Sums of squares for the gap of an anisotropic spin-½ ladder with an exact ground state

On an infinite chain with the rung singlet |s⟩ and the rung triplets |+⟩, |0⟩, |−⟩, Ω has amplitudes ⋯A(s₁)A(s₂)⋯, where
A(s) = [[1,0], [0,1]]
A(+) = [[0,8], [0,0]]
A(0) = [[3,0], [0,−3]]
A(−) = [[0,0], [−1,0]]
In H = Σhᵢ, each h = P₁ + 3P₂ + 2P₃ + 2P₄ + 3P₅ acts on 2 adjacent sites. The P's project on the spans of these orthogonal vectors (squared norms in brackets):
P₁: φ₁ = |++⟩ (1)
P₂: φ₂ = |−−⟩ (1)
P₃: φ₃ = |s0⟩ − |0s⟩ (2); φ₄ = |ss⟩ − |+−⟩ − |00⟩ − |−+⟩ (4); φ₅ = 4|s0⟩ + 3|+−⟩ + 4|0s⟩ − 3|−+⟩ (50); φ₆ = 13|ss⟩ + 5|+−⟩ + 3|00⟩ + 5|−+⟩ (228)
P₄: φ₇ = |s+⟩ − |+s⟩ (2); φ₈ = |+0⟩ + |0+⟩ (2); φ₉ = 3|s+⟩ + 3|+s⟩ + |+0⟩ − |0+⟩ (20)
P₅: φ₁₀ = |s−⟩ − |−s⟩ (2); φ₁₁ = |0−⟩ + |−0⟩ (2); φ₁₂ = 3|s−⟩ + |0−⟩ + 3|−s⟩ − |−0⟩ (20)
Bound the bulk gap Δ.

All bounds are rounded outwards (lower ones down, upper ones up). The percentage width comes from the printed bounds, as does the percentage after “at least”, which is rounded down.

The entries of A(s₁)A(s₂) give the 2-site states that occur in Ω:
(1,1): |ss⟩ + 3|s0⟩ − 8|+−⟩ + 3|0s⟩ + 9|00⟩
(1,2): 8|s+⟩ + 8|+s⟩ − 24|+0⟩ + 24|0+⟩
(2,1): −|s−⟩ + 3|0−⟩ − |−s⟩ − 3|−0⟩
(2,2): |ss⟩ − 3|s0⟩ − 3|0s⟩ + 9|00⟩ − 8|−+⟩
They span 4 of 16 dimensions. Products of length 1 span all 2×2 matrices and 2 sites have exactly 4 zero-energy states. So on any longer stretch those differ only by their end indices, and Ω is the infinite chain's only one.

The transfer map E(X) = ΣA(s)XA(s)ᵀ is [[10,64], [1,10]] on X₁₁,X₂₂ and −8 on X₁₂ (likewise transposed). From (x + 8)²(x − 2)(x − 18) = 0 its top eigenvalue is λ = 18, with left eigenvector L = diag(1, 8) and right R = diag(8, 1). The next in modulus is −8, so the correlation length is 1.23.

Upper bound. Superpose, with phases zˣ = e^(ikx), the states in which site x has B in place of A, where B(s) = 0, B(+) = 2e₁₁ − 2e₂₂, B(0) = −e₂₁, B(−) = 0 in matrix units eᵢⱼ. A term of H feels only the copies with B under it, and each φ with N ≠ 0 contributes:
φ | N = ⟨φ|BA + zAB⟩ | weight × tr(N†LNR)/‖φ‖²
φ₁ | (16−16z)e₁₂ | 512 − 512 cos k
φ₃ | (1−z)e₂₁ | 128 − 128 cos k
φ₄ | (1−z)e₂₁ | 64 − 64 cos k
φ₅ | (2+2z)e₂₁ | 512/25 + (512/25) cos k
φ₆ | (1−z)e₂₁ | 64/57 − (64/57) cos k
φ₇ | (−2+2z)e₁₁ + (2−2z)e₂₂ | 128 − 128 cos k
φ₈ | (6−2z)e₁₁ + (−2+6z)e₂₂ | 640 − 384 cos k
φ₉ | (12−8z)e₁₁ + (8−12z)e₂₂ | 1664/5 − (1536/5) cos k
The sum 2602624/1425 − (2142976/1425) cos k, over λ²tr(LR) = 5184, is the energy per site: 2966/4617 at k = π. Copies 0,1,2,3 sites apart overlap by 4/9, −25/81, 100/729, −400/6561, and the Fourier sum of all overlaps is the squared norm per site, 14/9. So Δ ≤ 0.413. The single mode Σₓe^(ikx)(Oₓ − ⟨O⟩)Ω with O = |0⟩⟨−| and k = π gives 16/19. Optimizing B on 1, 2, 3, 4 sites (12, 48, 192, 768 parameters, 3 s) gives Δ ≤ 0.413, 0.4075, 0.4072, 0.4072 at k = π.

A short certificate, checked exactly, is M = {h₁,h₂} + ΣᵢΣ_P aᵢ(P) g(P) Pᵢ ≥ 0, where h = Σg(P) P:
P | g | a₁, a₂ | g − Σa
P₁ | 1 | 0.4, 0.4 | 0.2
P₂, P₅ | 3 | 1.4, 1.4 | 0.2
P₃, P₄ | 2 | 0.9, 0.9 | 0.2
The anticommutators have total weight 1 at distance 1, as in H², and farther terms commute and have products ≥ 0. So the translates of M add up to at most H² − 0.2H, and Δ ≥ 0.2.

Lower bounds. Let εₘ be the least nonzero level of m consecutive terms with open ends. Terms more than 1 apart commute, so their products are ≥ 0, and ‖h‖ ≤ 3. Squaring the block and adding its translates, as Knabe did, then gives Δ ≥ (mεₘ − 3)/(m − 1), which no length below makes positive. More flexibly, a semidefinite program makes Σᵢⱼhᵢhⱼ/(m − |i − j|) − γΣhᵢ/m + Y⊗1 − 1⊗Y ≥ 0 on the block, where Y acts on the excited states of m − 1 terms, within each class of strings that they connect. Over all translates Y cancels and only distant products are missing, so H² ≥ γH and Δ ≥ γ.
m | largest matrix | εₘ ≥ | unknowns in Y | γ | seconds
2 | 20 | 0.7546 | 24 | 0.349 | 0.04
3 | 70 | 0.6297 | 425 | 0.3978 | 0.3
4 | 252 | 0.5610 | – | not run | 0.08

What mattered at m = 3. Each version of that inequality is limited by a worst block state (uncertified), whose products at distance 0, 1, … add up to about the best γ, in units of its energy. With Y = 0 it has 27, 46, 27% of its energy on successive terms, whereas Y forces equal shares.
version | % of its energy in the leading parts of h | products by distance | γ
Y = 0 | P₁: 52, P₄: 43, P₃: 5 | 1.478, −1.266, 0.013 | 0.225
no products beyond distance 1 | P₄: 46, P₁: 36, P₃: 18 | 1.640, −1.270 | 0.370
full | P₄: 49, P₁: 35, P₃: 16, the rest: <1 | 1.648, −1.268, 0.018 | 0.3978
The best trial state puts 34, ≈0, 15, 51, <1% of its energy in P₁, P₂, P₃, P₄, P₅.

So 0.3978 ≤ Δ ≤ 0.4072, a width of 2.3% of the upper bound. The level ε₄ exceeds Δ by at least 37%. A ring of 7 sites has gap 0.525 (uncertified), but these bounds are for the infinite chain.